Choosing moments to bound the energy of a C₁₀H₁₀ non-Kekulé diradical with one hexagon in the Hubbard model

The molecule is C₁₀H₁₀, with the SMILES [CH2]C([CH2])=Cc1ccccc1. Its 10 carbons, numbered in that order, have one π orbital each, and the 10 bonds are 1–2–3, 4–5–…–10, 2–4 and 5–10. The Hamiltonian is H = −t Σ hᵢⱼ + U Σ nᵢ↑nᵢ↓, where hᵢⱼ = Σσ (c†ᵢσ cⱼσ + h.c.) hops along a bond. Here t = 1 and U = 3, so energies are in units of t.

E₀ is the lowest energy of this finite lattice model with 10 π electrons. Which of 10 families of constraints raise a lower bound on it most cheaply?

Bounds are rounded outwards (lower ones down, upper ones up). Unless stated otherwise, gaps and percentages come from the printed numbers.

The Hückel levels are ±2.175, ±1.732, ±1.126, ±1 and 0 (twice), so 10 free electrons leave an open shell, with two in the two orbitals at 0, at a total of −12.07. With the interaction, the best determinant found, with Sᶻ = 1, gives E₀ ≤ −5.882, and a Lanczos vector of spin 1 over 63,504 determinants gives E₀ ≤ −6.760. Their difference, 0.878, serves as the correlation energy.

A ground state makes the matrix ⟨A†B⟩ positive semidefinite for A, B in any list of operators, and has ⟨A†(Σnᵢ − 10)⟩ = 0, so the least ⟨H⟩ under these conditions is a lower bound. The first list has 1, cᵢσ, nᵢ, nᵢ↑nᵢ↓, cᵢ↑cᵢ↓, the spins Sᵢ and their adjoints. Averaging over spin rotations, particle–hole conjugation and the four permutations of the atoms that preserve H leaves 120 unknown moments, and the bound is −12.067, which up to rounding is no better than dropping the interaction. No state has the optimal moments found. They make atom 2 empty, single and double with probabilities p₀ = 0.000, p₁ = 1.000 and p₂ = 0.000, for which Cauchy–Schwarz limits √(⟨h₁₂⟩² + ⟨h₂₃⟩² + ⟨h₂₄⟩²) to √(8p₁)(√p₀ + √p₂) = 0.00, yet they have √(1.219² + 1.219² + 0.972²) = 1.98.

At atom 2 the equations of motion are
  [c₂↑, H] = −c₁↑ − c₃↑ − c₄↑ + 3n₂↓c₂↑,
  [n₂↓c₂↑, H] = 3n₂↓c₂↑ − (n₂↓c₁↑ − S⁻₂c₁↓ + c†₁↓c₂↑c₂↓) − (n₂↓c₃↑ − S⁻₂c₃↓ + c†₃↓c₂↑c₂↓) − (n₂↓c₄↑ − S⁻₂c₄↓ + c†₄↓c₂↑c₂↓).
They suggest some of these 10 candidates, each taken together with adjoints, spin-rotated images and i ↔ j:
- Hubbard operators: nᵢ↓cᵢ↑ on the 10 atoms
- spin-flip hops: c†ᵢ↑cⱼ↓ on the 10 bonds
- singlet pairs: cᵢ↑cⱼ↓ − cᵢ↓cⱼ↑ on the 10 bonds
- spin-dressed electrons: Sᶻᵢcⱼ↑ + S⁻ᵢcⱼ↓ on the 10 bonds
- pair-dressed holes: c†ⱼ↓cᵢ↑cᵢ↓ on the 10 bonds
- electron triples: cᵢ↑cᵢ↓cⱼ↑ on the 10 bonds
- assisted hops: Σσ (nᵢ,−σ − ½)c†ᵢσ cⱼσ on the 10 bonds
- distant spin dressings: Sᶻᵢcₖ↑ + S⁻ᵢcₖ↓ on the 12 pairs i, k two bonds apart
- distant pairs: cᵢσ cₖσ′ on the 12 pairs i, k two bonds apart
- two-site density matrices: ρ ⪰ 0 on the 10 bonds

Each round tries every candidate left. The table gives the share of the remaining gap that it closes, and in brackets the moments that it adds. Of those that close at least 2% and a third of the round's largest share, the best per added moment is kept. A row ends when its family is kept. We stop after six rounds. Figures for sets whose bounds aren't printed use unrounded values.

candidate | round 1 | round 2 | round 3 | round 4 | round 5 | round 6
Hubbard operators | 85% (34) | 77% (28)
spin-flip hops | 0% (44) | 24% (44) | 3% (44) | 10% (44) | 1% (44) | 1% (28)
singlet pairs | 45% (22) | 28% (22) | 0% (22) | 0% (22) | 0% (22) | 3% (14)
spin-dressed electrons | 0% (78) | 46% (72) | 59% (109)
pair-dressed holes | 48% (67) | 24% (67) | 10% (104) | 4% (171) | 6% (226)
electron triples | 0% (54) | 9% (48) | 0% (48) | 0% (48) | 0% (48) | 7% (27)
assisted hops | 41% (235) | 29% (229) | 0% (229) | 0% (229) | 0% (229) | 1% (213)
distant spin dressings | 0% (93) | 18% (93) | 34% (132) | 44% (211)
distant pairs | 0% (123) | 9% (123) | 1% (110) | 18% (110) | 0% (99) | 0% (79)
two-site density matrices | 32% (6)

round | added | moments | largest block | seconds for the kept set | E₀ ≥ | gap/correlation energy
1 | two-site density matrices | 126 | 8 | 0.1 | −10.360 | 410%
2 | Hubbard operators | 154 | 14 | 0.2 | −7.583 | 94%
3 | spin-dressed electrons | 263 | 26 | 0.1 | −7.097 | 38%
4 | distant spin dressings | 474 | 39 | 0.3 | −6.950 | 22%
5 | pair-dressed holes | 700 | 51 | 0.5 | −6.939 | 20%
6 | electron triples | 727 | 51 | 0.6 | −6.926 | 19%

The spin-dressed electrons work together with the two-site density matrices: they raise the bound by under 0.001 in round 1, but by 1.667 in round 2. Once the Hubbard operators are in, the gain from assisted hops falls from 1.044 to under 0.001. Leaving one family out of the final set multiplies its gap by 1.01 (two-site density matrices), 4.7 (Hubbard operators), 2.2 (spin-dressed electrons), 1.87 (distant spin dressings), 1.14 (pair-dressed holes) and 1.08 (electron triples).

Here are some uncertified moments of the optima found, beside the symmetry-averaged trial state's. Some spin correlations are left out.

moment | round 1 | round 2 | round 6 | trial state
⟨n₁↑n₁↓⟩ | 0.047 | 0.054 | 0.070 | 0.071
⟨n₂↑n₂↓⟩ | 0.049 | 0.147 | 0.151 | 0.154
⟨n₄↑n₄↓⟩ | 0.041 | 0.086 | 0.110 | 0.110
⟨n₅↑n₅↓⟩ | 0.053 | 0.140 | 0.156 | 0.162
⟨n₆↑n₆↓⟩ | 0.065 | 0.111 | 0.132 | 0.141
⟨n₇↑n₇↓⟩ | 0.065 | 0.122 | 0.137 | 0.144
⟨n₈↑n₈↓⟩ | 0.065 | 0.116 | 0.132 | 0.142
⟨h₁₂⟩ | 1.159 | 1.098 | 1.019 | 1.028
⟨h₂₄⟩ | 1.074 | 0.922 | 0.946 | 0.916
⟨h₄₅⟩ | 1.087 | 0.998 | 0.947 | 0.862
⟨h₅₆⟩ | 1.133 | 0.998 | 1.009 | 1.042
⟨h₆₇⟩ | 1.325 | 1.192 | 1.204 | 1.199
⟨h₇₈⟩ | 1.321 | 1.136 | 1.126 | 1.145
⟨S₁·S₂⟩ | – | – | −0.269 | −0.274
⟨S₂·S₄⟩ | – | – | −0.211 | −0.205
⟨S₄·S₅⟩ | – | – | −0.201 | −0.170
⟨S₅·S₆⟩ | – | – | −0.210 | −0.221
⟨S₆·S₇⟩ | – | – | −0.316 | −0.301
⟨S₇·S₈⟩ | – | – | −0.284 | −0.275

With the multipliers checked in interval arithmetic, the families kept give −6.926 ≤ E₀ ≤ −6.760. For other values of U, here is the bracket with the first list and Hubbard operators, and the share of it that one more family closes.

U | 1 | 2 | 4 | 8 | 16
E₀ ≤ | −9.972 | −8.202 | −5.630 | −3.191 | −1.658
E₀ ≥ | −10.248 | −8.770 | −6.629 | −4.265 | −2.382
spin-flip hops | 0% | 0% | 0% | 0% | 0%
singlet pairs | 0% | 0% | 0% | 0% | 0%
spin-dressed electrons | 68% | 64% | 56% | 55% | 58%
pair-dressed holes | 9% | 9% | 7% | 5% | 2%
electron triples | 0% | 0% | 0% | 0% | 0%
assisted hops | 0% | 0% | 0% | 0% | 0%
distant spin dressings | 57% | 43% | 29% | 19% | 10%
distant pairs | 0% | 0% | 0% | 0% | 0%
two-site density matrices | 0% | 0% | 0% | 0% | 0%